The best shape of cluster for the Hubbard model on the cross-linked ladder at n = 1

Spin-½ electrons move on an infinite one-dimensional lattice with sites A and B in each cell. Each cell's bonds, with the far end's cell offset in brackets, are of three types:
  α (legs): A–A(1), B–B(1), with t = 1
  β (rungs): A–B, with t = 0.7
  γ (diagonals): A–B(1), B–A(1), with t = −0.2
Each site has five bonds.

  H = −Σ_bonds t T_ij + Σ_sites U d_i,

with T_ij = Σ_σ (c†_iσ c_jσ + h.c.), n_i = n_i↑ + n_i↓ and d_i = n_i↑ n_i↓. Here U = 8. There is n = 1 electron per site, and e is the ground-state energy per site.

Which of these clusters of six sites gives the highest lower bound on e? Sites are named by position, so B1 is site B of cell 1.
  (a) A0 B0 A1 B2 A3 B4
  (b) A0 B0 A1 A2 B3 A4
  (c) A0 A1 B1 B2 B3 A4
  (d) A0 A1 A2 B2 A3 B4
  (e) A0 A1 B1 A2 A3 A4
  (f) A0 B0 A1 B1 A2 A3
  (g) A0 A1 B1 A2 B2 A3
  (h) A0 A1 B1 A2 B2 B3
  (i) A0 B0 A1 B1 A2 B2

Bounds are rounded outwards (lower ones down, upper ones up). Gaps come from the printed numbers.

Averaging a ground state over the lattice's symmetries keeps its energy and gives equivalent terms equal means. All sites are equivalent. So if a cluster operator h has the same total coefficient, for each type of term, as one cell of H − μ Σ n_i, then 2e − 2μ = ⟨h⟩, which is at least the lowest level λ of h over all sectors of particle number and Sᶻ. Each bound has its own best μ, and a cluster's means refer to a mixture of the lowest states of h with the right density. A cell has two α bonds, one β bond and two γ bonds, so with the sites numbered as listed, equal weights are:
cluster | bonds | shape | weight of a bond (α, β, γ) | of a site
(a) | α 13, β 12, γ 23 34 45 56 | triangle, three dangling sites | 2, 1, 1/2 | 1/3
(b) | α 13 34, β 12, γ 23 45 56 | triangle, three dangling sites | 1, 1, 2/3 | 1/3
(c) | α 12 34 45, β 23, γ 13 24 56 | two triangles, two dangling sites | 2/3, 1, 2/3 | 1/3
(d) | α 12 23 35, β 34, γ 24 45 56 | two triangles, two dangling sites | 2/3, 1, 2/3 | 1/3
(e) | α 12 24 45 56, β 23, γ 13 34 | two triangles, two dangling sites | 1/2, 1, 1 | 1/3
(f) | α 13 24 35 56, β 12 34, γ 14 23 45 | five triangles, one dangling site | 1/2, 1/2, 2/3 | 1/3
(g) | α 12 24 35 46, β 23 45, γ 13 25 34 56 | six triangles | 1/2, 1/2, 1/2 | 1/3
(h) | α 12 24 35 56, β 23 45, γ 13 25 34 46 | six triangles | 1/2, 1/2, 1/2 | 1/3
(i) | α 13 24 35 46, β 12 34 56, γ 14 23 36 45 | eight triangles | 1/2, 1/3, 1/2 | 1/3

Upper bounds come from trial states. Uncorrelated sites, filled at random so as to minimize just the on-site terms, have energy 0. A Hartree–Fock state in a doubled cell (local spins up to 0.46, hardly any net spin) gives e ≤ −0.3003. Matrix-product states of bond dimension 16, 40 and 100 give e ≤ −0.3532, −0.3669 and −0.3687. A gap is the distance from a lower bound to −0.3687, relative to the energy 0.3687 gained over the uncorrelated sites.

Each bound is at its best μ. N lists the particle numbers in one optimal mixture, with uncertified probabilities.
cluster | equal weights | optimized weights | gap | N | seconds
(a) | −1.5266 | −0.8910 | 142% | 3 (0.101), 6 (0.783), 8 (0.045), 9 (0.071) | 2
(b) | −1.0593 | −0.6713 | 82% | 4 (0.008), 5 (0.124), 6 (0.731), 7 (0.134), others (0.003) | 0.9
(c) | −0.8313 | −0.6197 | 68% | 5 (0.065), 6 (0.869), 7 (0.066) | 0.7
(d) | −0.8118 | −0.4984 | 35% | 5 (0.057), 6 (0.886), 7 (0.057) | 2
(e) | −0.6792 | −0.4909 | 33% | 5 (0.025), 6 (0.950), 7 (0.025) | 0.9
(f) | −0.6010 | −0.4666 | 27% | 5 (0.017), 6 (0.966), 7 (0.017) | 0.8
(g) | −0.6098 | −0.4509 | 22% | 6 | 0.5
(h) | −0.5562 | −0.4657 | 26% | 6 | 0.5
(i) | −0.5545 | −0.4659 | 26% | 6 | 0.3

Cluster (g) is best after optimization, while with equal weights (i) is best. More bonds do not settle it: (i) has 11, against 10 in (g). Reweighting helps (a) most, by 0.6356.

The weights of (a), at μ = 2.02, round to
  h = −2 T_13 − 0.7 T_12 + 0.4 T_23 + 11.78 d_1 − 0.02 d_2 + 4.24 d_3 − 3.93 n_1 + 0.08 n_2 − 0.19 n_3.
With 0, 1, 2, … electrons the lowest levels are about 0.00, −4.85, −5.823, −5.823, −5.825, −5.825, −5.825, −5.825, −5.825, −5.825, −5.825, −0.86, 7.92. The proved minimum gives e ≥ [−5.8254 + 2.02 × 2]/2 = −0.8927. A separate certificate, not shown, has less rounded coefficients, and its own minimum over all particle numbers gives −0.8910.

The weights of (h), at μ = 3.94, round to
  h = −0.88(T_12 + T_56)/2 − 1.12(T_24 + T_35)/2 − 0.7(T_23 + T_45)/2 + 0.16(T_13 + T_46)/2 + 0.19 T_25 + 0.05 T_34 + 0.22(d_1 + d_6)/2 + 13.13(d_2 + d_5)/2 + 2.65(d_3 + d_4)/2 − 0.11(n_1 + n_6)/2 − 6.53(n_2 + n_5)/2 − 1.24(n_3 + n_4)/2.
The levels are about 0.00, −3.53, −6.94, −7.89, −8.63, −8.73, −8.811, −8.766, −8.61, −7.95, −6.89, −3.58, 0.24. The proved minimum gives e ≥ [−8.8113 + 3.94 × 2]/2 ≥ −0.4657.

For (g), at μ = 3.83, h is the sum over rows of the coefficient times the average of the operators.
operators | equal share | mean at equal shares (uncertified) | optimized coefficient, rounded
T_ij on α bonds, total −2:
  T_12, T_46 | 1/2 | 1.12 | −0.93
  T_24 | 1/4 | 0.53 | −1
  T_35 | 1/4 | 1.14 | −0.07
T_ij on γ bonds, total 0.4:
  T_13, T_56 | 1/2 | −0.03 | 0.21
  T_25, T_34 | 1/2 | −0.01 | 0.19
d_i, total 16:
  d_1, d_6 | 1/3 | 0.05 | 0.86
  d_2, d_4 | 1/3 | 0.07 | 14.4
  d_3, d_5 | 1/3 | 0.06 | 0.74
n_i, total −7.66:
  n_1, n_6 | 1/3 | 1.00 | −0.31
  n_2, n_4 | 1/3 | 1.00 | −6.87
  n_3, n_5 | 1/3 | 1.00 | −0.48
The terms that leave no choice add −0.7(T_23 + T_45)/2.
The levels are about 0.00, −4.50, −7.57, −7.93, −8.24, −8.44, −8.562, −8.543, −8.46, −8.05, −7.60, −4.18, 0.68. The proved minimum gives e ≥ [−8.5619 + 3.83 × 2]/2 ≥ −0.4510. A separate certificate with less rounded coefficients gives −0.4509. Equal weights let ⟨T_35⟩ exceed ⟨T_24⟩ by 0.61, and the optimum brings both to about 0.74.

The gap 0.0822 of (g) splits among the terms of H by the difference of their uncertified means:
term | coefficient per site | mean in the bound | in the best trial state | part of the gap
T_ij on α bonds | −1 | 0.7392 | 0.5886 | 0.151
T_ij on β bonds | −0.35 | 0.4179 | 0.2803 | 0.048
T_ij on γ bonds | 0.2 | −0.0137 | −0.0097 | 0.001
d_i | 8 | 0.0547 | 0.0400 | −0.118

Two shapes can share H, each adding its own λ. Pairing (g) with (a), (b), (c), (d), (e), (f), (h) or (i) gains nothing at this precision.

Result: −0.4509 ≤ e ≤ −0.3687, a gap of 22%. The lower bound comes from the separate certificate for cluster (g). The best mean-field energy found, −0.3003, is too high by 0.0684 to 0.1506.

With U tripled, the optimized bounds become (a) −0.3463, (b) −0.2293, (c) −0.2179, (d) −0.1596, (e) −0.1588, (f) −0.1524, (g) −0.1477, (h) −0.1524 and (i) −0.1510, so the lead is unchanged.